An exciton in a polarizable monolayer in a magnetic field

The Rytova–Keldysh attraction with screening length r₀ = 5 is v = ∫₀^∞ e^(−t) dt/√(r² + 25t²). In excitonic units the relative motion in the continuum plane has H = −½∇² + V, with V = −v + 0.005r² for equal masses and zero pseudomomentum in a field B = 0.2. Enclose E, the lowest level with angular momentum m = 0.

Bounds are rounded outwards (lower ones down, upper ones up), and coefficients so as to lower each tangent and raise the parabola. Gaps and percentages come from the printed numbers.

Near 0, v ≈ 0.2 ln(5.615/r) + 0.04r, and far out v ≈ 1/r − 25/r³. Since V ≥ −1/r, the Coulomb level with no nodes, n = 1/2, gives E ≥ −1²/(2·0.5²) = −2. V is convex in 1/r, so it lies above its tangent at r = 1.2, −0.1629 − 0.2148/r. Hence E ≥ −0.1629 − 0.2148²/(2·0.5²) ≥ −0.2552. V is concave in r², so it lies below the parabola −0.3272 + 0.01992r² that touches at r = 2.2. Its frequency is ω = √0.03984, so E ≤ −0.3272 + ω ≤ −0.1276.

The positive function ψ = (r + 3)^(2.49) exp(−0.95r) has
  Hψ/ψ = V − 0.45125 + 0.06/r + 2.7805/(r + 3) − 1.85505/(r + 3)².
Interval arithmetic shows that this exceeds −0.191 everywhere, so by Barta's theorem E does too.
Some values, each from the unrounded v:
r | r·v | V | tangent | parabola | Hψ/ψ
0.06 | 0.0546 | −0.910 | −3.74 | −0.327 | 0.349
0.2 | 0.135 | −0.674 | −1.24 | −0.326 | −0.138
0.5 | 0.251 | −0.501 | −0.593 | −0.322 | −0.189
1 | 0.379 | −0.374 | −0.378 | −0.307 | −0.187
2 | 0.538 | −0.249 | −0.270 | −0.248 | −0.188
3 | 0.637 | −0.167 | −0.235 | −0.148 | −0.187
5 | 0.755 | −0.0259 | −0.206 | 0.171 | −0.147
10 | 0.881 | 0.412 | −0.184 | 1.66 | 0.170

Temple's E ≥ ⟨H⟩ − variance/(ρ − ⟨H⟩) needs a floor ρ under all but one level of m = 0. The tangent at r = 3.2, with n = 3/2, gives 0.0786 − 0.7399²/(2·1.5²) ≥ −0.0431. Counting nodes in a staircase below V gives ρ = 0.1. The trial φ = (1 + 0.77r)exp(−0.77r) has Hφ = (0.5929 − 0.2282665r)exp(−0.77r) + Vφ, so ⟨H⟩ ≈ 0.098817 − 0.307255 + 0.028110 = −0.180328, the first term being kinetic, with variance 6.08e-4. Subtracting 6.08e-4/0.280 gives E ≥ −0.1825.

Lehmann's and Ritz's bounds from (1 + αr)exp(−αr), with a geometric sequence of α chosen afresh in each row. The moments (uncertified) are Ritz's, and the variance is that of the mixture with the highest Temple bound. Gaps are relative to the last ⟨v⟩.
functions | first α | ratio | ⟨r⟩ | ⟨v⟩ | variance | lower | upper | gap/⟨v⟩ | seconds, given the α
1 | 0.77 | – | 2.02 | 0.307 | 6.1e-4 | −0.1825 | −0.1803 | 0.0071 | 0.03
2 | 0.54 | 1.3 | 1.97 | 0.310 | 4.3e-4 | −0.1823 | −0.1810 | 0.0042 | 0.02
3 | 1 | 1.2 | 1.97 | 0.309 | 7.9e-5 | −0.18145 | −0.18119 | 8.4e-4 | 0.02
5 | 1 | 1.3 | 1.97 | 0.309 | 5.4e-5 | −0.181302 | −0.181214 | 2.8e-4 | 0.03
8 | 1 | 1.2 | 1.97 | 0.309 | 6.7e-6 | −0.181265 | −0.181241 | 7.8e-5 | 0.04
12 | 1 | 1.2 | 1.97 | 0.309 | 1.2e-6 | −0.1812466 | −0.1812422 | 1.4e-5 | 0.06
17 | 0.6 | 1.3 | 1.97 | 0.309 | 1.4e-7 | −0.18124265 | −0.18124223 | 1.4e-6 | 0.08

So −0.18124265 ≤ E ≤ −0.18124223. Half of the variance comes from r < 3.2 with one function, and from r < 2.2 with 17. Relative to ⟨v⟩, the earlier lower bounds fall short of the best upper one by 589% (Coulomb), 24% (tangent) and 3.2% (Barta).

Varying r₀:
r₀ | tangent | parabola | lower | upper
1.75 | −0.516 | −0.252 | −0.38910 | −0.38908
3.5 | −0.3295 | −0.1676 | −0.24195 | −0.24193
5 | −0.2552 | −0.1276 | −0.18125 | −0.18124
7 | −0.1981 | −0.0929 | −0.13220 | −0.13219
14 | −0.1095 | −0.0326 | −0.05278 | −0.05276